3-state Potts model on the pyrochlore lattice, with J₁, J₂, J₃, J₄ and J₅

The infinite pyrochlore lattice has sites (0,0,0), (1,1,0), (1,0,1), (0,1,1), repeated with periods (2,2,0), (2,0,2) and (0,2,2), with metric R² = x² + y² + z². Each site has one of 3 colours s, and H = Σ J δ(sᵢ, sⱼ), counting each pair once, with couplings labelled by symmetry class.

class | R² | example | pairs per site
1 | 2 | (0,0,0) to (1,1,0) | 3
2 | 6 | (0,0,0) to (2,−1,1) | 6
3 | 8 | (0,0,0) to (−2,2,0), no site at its midpoint | 3
4 | 10 | (0,0,0) to (−3,1,0) | 6
5 | 14 | (0,0,0) to (3,2,1) | 12

Bound the ground-state energy per site, E₀, for (J₁, J₂, J₃, J₄, J₅) = (10, −4, 1, 1, −2), (−6, 2, −7, 6, −4) and (5, 1, 3, 1, 1).

With spatial averages P = ⟨δ(sᵢ, sⱼ)⟩, the energy per site is E = 3J₁P₁ + 6J₂P₂ + 3J₃P₃ + 6J₄P₄ + 12J₅P₅. An inequality that holds in every state of a small cluster can be averaged over all the cluster's symmetry images. That makes it a linear constraint on these moments in any configuration, periodic or not. Below, a, b, c, … are the values on a cluster's sites, in order, and brackets give the classes of their pairs. Each step adds a constraint that the last optimum violates, and minimizes E again. The steps were picked from a wider search, with the final certificate known.

For (10, −4, 1, 1, −2), E = 30P₁ − 24P₂ + 3P₃ + 6P₄ − 24P₅. Term by term, E ≥ −48 at the moments (P₁, P₂, P₃, P₄, P₅) = (0, 1, 0, 0, 1).
On the triangle a (0,0,0), b (1,1,0), c (2,−1,1) [ab in class 1; ac, bc in 2], weights 1, 1, −1 give ⟨Σ N²⟩ = 3 + 2P₁ − 4P₂ ≥ 1, or L₁ = 1 + P₁ − 2P₂ ≥ 0. Here N is the total weight of the sites of one colour, and 3 integers with a given sum have the least Σ N² when as equal as possible. It was −1 at the last optimum; now linear programming gives E ≥ −36 at (0, 1/2, 0, 0, 1).
On the triangle a (0,0,0), b (1,1,0), c (3,−2,1) [ab in 1; ac, bc in 5], weights 1, 1, −1 give ⟨Σ N²⟩ = 3 + 2P₁ − 4P₅ ≥ 1, or L₂ = 1 + P₁ − 2P₅ ≥ 0. It was −1; now E ≥ −24 at (0, 1/2, 0, 0, 1/2).
On the regular tetrahedron a (0,0,0), b (1,1,0), c (1,0,1), d (0,1,1) [all pairs in class 1], unit weights give ⟨Σ N²⟩ = 4 + 12P₁ ≥ 4+1+1, or L₃ = −1 + 6P₁ ≥ 0. It was −1; now E ≥ −23 at (1/6, 7/12, 0, 0, 7/12).
On (2,1,−1), (3,−1,0), (0,0,0) [ab, ac in 2; bc in 4], weights −1, 1, 1 give ⟨Σ N²⟩ = 3 − 4P₂ + 2P₄ ≥ 1, or L₄ = 1 − 2P₂ + P₄ ≥ 0. It was −1/6; now E ≥ −22 at (1/6, 7/12, 0, 1/6, 7/12).
On (2,2,0), (0,1,1), (2,0,2) [ab, bc in 2; ac in 3], weights 1, −1, 1 give ⟨Σ N²⟩ = 3 − 4P₂ + 2P₃ ≥ 1, or L₅ = 1 − 2P₂ + P₃ ≥ 0. It was −1/6; now E ≥ −43/2 at (1/6, 7/12, 1/6, 1/6, 7/12).
The certificate is E + 43/2 = 3L₁ + 12L₂ + (5/2)L₃ + 6L₄ + 3L₅, in which no term is negative. From above, a search of periodic cells suggests colour 1 at (0,0,0), (3,2,1), (1,3,2), (2,1,3); colour 2 at (2,2,0), (1,0,1), (3,1,2), (0,3,3); otherwise colour 3, with periods (4,0,0), (0,4,0), (0,0,4) (16-site cell). Per cell 8 of 48, 56 of 96, 8 of 48, 16 of 96 and 112 of 192 pairs are alike, which matches the optimum, so E₀ = −43/2.
Relative to the ordering energy (a uniformly random configuration’s energy minus this one’s), −3 + 43/2 = 37/2, the gap went 143%, 78%, 14%, 8.1%, 2.7%, 0, and dropping one constraint reopens it to 14% (L₁), 54% (L₂), 14% (L₃), 5.4% (L₄) or 2.7% (L₅). For general couplings the multipliers are −3J₂ − 3J₃ − 6J₄ on L₁, −6J₅ on L₂, (J₁ + J₂ + J₃ + 2J₄ + 2J₅)/2 on L₃, 6J₄ on L₄ and 3J₃ on L₅. Varying J₄ alone, the proof holds for 0 ≤ J₄ ≤ 3/2.

For (−6, 2, −7, 6, −4), E = −18P₁ + 12P₂ − 21P₃ + 36P₄ − 48P₅. With L₁ to L₅, E ≥ −87 at (1, 0, 1, 0, 1).
On (3,0,−1), (0,0,0), (2,3,1) [ab in 4; ac, bc in 5], weights 1, 1, −1 give ⟨Σ N²⟩ = 3 + 2P₄ − 4P₅ ≥ 1, or L₆ = 1 + P₄ − 2P₅ ≥ 0. It was −1; now E ≥ −63 at (1, 0, 1, 0, 1/2).
On (3,−1,0), (0,0,0), (1,1,0) [bc in 1; ac in 3; ab in 4], weights 1, 1, −1 give ⟨Σ N²⟩ = 3 − 2P₁ − 2P₃ + 2P₄ ≥ 1, or L₇ = 1 − P₁ − P₃ + P₄ ≥ 0. It was −1; now E ≥ −51 at (1, 0, 1, 1, 1).
On (0,0,0), (2,3,1), (3,1,2) [bc in 2; ab, ac in 5], weights −1, 1, 1 give ⟨Σ N²⟩ = 3 + 2P₂ − 4P₅ ≥ 1, or L₈ = 1 + P₂ − 2P₅ ≥ 0. It was −1; now E ≥ −89/2 at (1/6, 0, 5/6, 0, 1/2).
On (0,2,−2), (0,0,0), (−3,1,0) [ab in 3; bc in 4; ac in 5], weights −1, 1, 1 give ⟨Σ N²⟩ = 3 − 2P₃ + 2P₄ − 2P₅ ≥ 1, or L₉ = 1 − P₃ + P₄ − P₅ ≥ 0. It was −1/3; now E ≥ −87/2 at (1/2, 0, 1/2, 0, 1/2).
On the tetrahedron a (0,0,0), b (2,3,1), c (3,1,2), d (1,2,3) [bc, bd, cd in 2; ab, ac, ad in 5], weights −1, 1, 1, 1 give ⟨Σ N²⟩ = 4 + 6P₂ − 6P₅ ≥ 1+1, or L₁₀ = 1 + 3P₂ − 3P₅ ≥ 0. It was −1/2; now E ≥ −42 at (2/3, 1/3, 2/3, 1/3, 2/3).
On a (1,1,0), b (2,2,0), c (1,0,1), d (3,2,1), e (2,0,2) [ab, ac, bd, ce in 1; ad, ae, bc, de in 2; be, cd in 3], weights 1, −1, −1, 1, 1 give ⟨Σ N²⟩ = 5 − 8P₁ + 8P₂ − 4P₃ ≥ 1, or L₁₁ = 1 − 2P₁ + 2P₂ − P₃ ≥ 0. It was −1/3; now E ≥ −81/2 at (1/2, 1/4, 1/2, 0, 1/2).
The certificate is E + 81/2 = (39/2)L₆ + 6L₇ + 9L₉ + 6L₁₁ + (3/2)P₄. Take colour 1 where x + y − z ≡ 0 mod 3; colour 2 for 2; otherwise colour 3 (12-site cell). Per cell 18 of 36, 18 of 72, 18 of 36, 0 of 72 and 72 of 144 pairs are alike, which matches the optimum, so E₀ = −81/2.
Relative to the ordering energy, −13 + 81/2 = 55/2, the gap went 169%, 82%, 38%, 15%, 11%, 5.5%, 0, and dropping one constraint reopens it to 30% (L₆), 5.5% (L₇), 9.1% (L₉) or 5.5% (L₁₁). The simpler choice of colour 1 everywhere has moments (1, 1, 1, 1, 1), so the certificate's nonzero term is P₄ = 1, and it lies (3/2)·1 = 3/2 above the lower bound.

For (5, 1, 3, 1, 1), E = 15P₁ + 6P₂ + 9P₃ + 6P₄ + 12P₅. With L₁ to L₁₁, E ≥ 5/2 at (1/6, 0, 0, 0, 0).
On a (2,−2,0), b (3,−1,0), c (0,0,0), d (1,1,0), e (0,1,1) [ab, cd, ce, de in 1; ac, bd in 3; ad, bc in 4; ae, be in 5], unit weights give ⟨Σ N²⟩ = 5 + 8P₁ + 4P₃ + 4P₄ + 4P₅ ≥ 4+4+1, or L₁₂ = −1 + 2P₁ + P₃ + P₄ + P₅ ≥ 0. It was −2/3; now E ≥ 13/2 at (1/6, 0, 0, 2/3, 0).
On a (0,0,0), b (1,1,0), c (1,0,1), d (0,1,1), e (3,2,1), f (2,3,1), g (3,1,2), k (1,3,2), l (2,1,3), m (1,2,3) [ab, ac, ad, bc, bd, cd, ef, eg, fk, gl, km, lm in 1; be, bf, cg, cl, dk, dm, ek, el, fg, fm, gm, kl in 2; bg, bk, ce, cm, df, dl, em, fl, gk in 3; bl, bm, cf, ck, de, dg in 4; ae, af, ag, ak, al, am in 5], weights 2, 1, 1, 1, 1, 1, 1, 1, 1, 1 give ⟨Σ N²⟩ = 13 + 30P₁ + 24P₂ + 18P₃ + 12P₄ + 24P₅ ≥ 16+16+9, or L₁₃ = −14 + 15P₁ + 12P₂ + 9P₃ + 6P₄ + 12P₅ ≥ 0. It was −15/2; now E ≥ 21/2 at (1/6, 7/12, 1/6, 1/2, 0).
On the tetrahedron a (0,0,0), b (1,1,0), c (−1,2,1), d (−2,0,2) [ab in 1; ac, bc, cd in 2; ad in 3; bd in 5], weights 1, 1, −1, 1 give ⟨Σ N²⟩ = 4 + 2P₁ − 6P₂ + 2P₃ + 2P₅ ≥ 1+1, or L₁₄ = 1 + P₁ − 3P₂ + P₃ + P₅ ≥ 0. It was −5/12; now E ≥ 76/7 at (1/6, 11/21, 17/42, 11/42, 0).
On the tetrahedron a (1,2,−1), b (−1,−1,0), c (0,1,1), d (2,0,2) [ac, bc, cd in 2; ab, ad, bd in 5], weights 1, 1, −1, 1 give ⟨Σ N²⟩ = 4 − 6P₂ + 6P₅ ≥ 1+1, or L₁₅ = 1 − 3P₂ + 3P₅ ≥ 0. It was −4/7; now E ≥ 11 at (1/6, 1/2, 1/6, 1/3, 1/6).
The certificate is E − 11 = (3/2)L₁₂ + (3/4)L₁₃ + (3/4)L₁₄ + (1/4)L₁₅. Take colour 1 where x − z ≡ 0 mod 3; colour 2 for 2; otherwise colour 3 (12-site cell). Per cell 6 of 36, 36 of 72, 6 of 36, 24 of 72 and 24 of 144 pairs are alike, which matches the optimum, so E₀ = 11.
Relative to the ordering energy, 16 − 11 = 5, the gap went 170%, 90%, 10%, 2.9%, 0, and dropping one constraint reopens it to 4.4% (L₁₂), 90% (L₁₃), 2.5% (L₁₄) or 2.9% (L₁₅). For general couplings the multipliers are (J₁ − J₃ − 2J₄)/2 on L₃, (21J₄ − 3J₂ − 3J₃ − 6J₅)/2 on L₁₂, (J₂ + J₃ − 3J₄ + 2J₅)/4 on L₁₃, (9J₃ − 3J₂ − 15J₄ − 6J₅)/4 on L₁₄ and (3J₄ + 14J₅ − J₂ − 5J₃)/4 on L₁₅. Varying J₂ alone, the proof holds for −2 ≤ J₂ ≤ 2.

The searches whose results were kept took 1 s.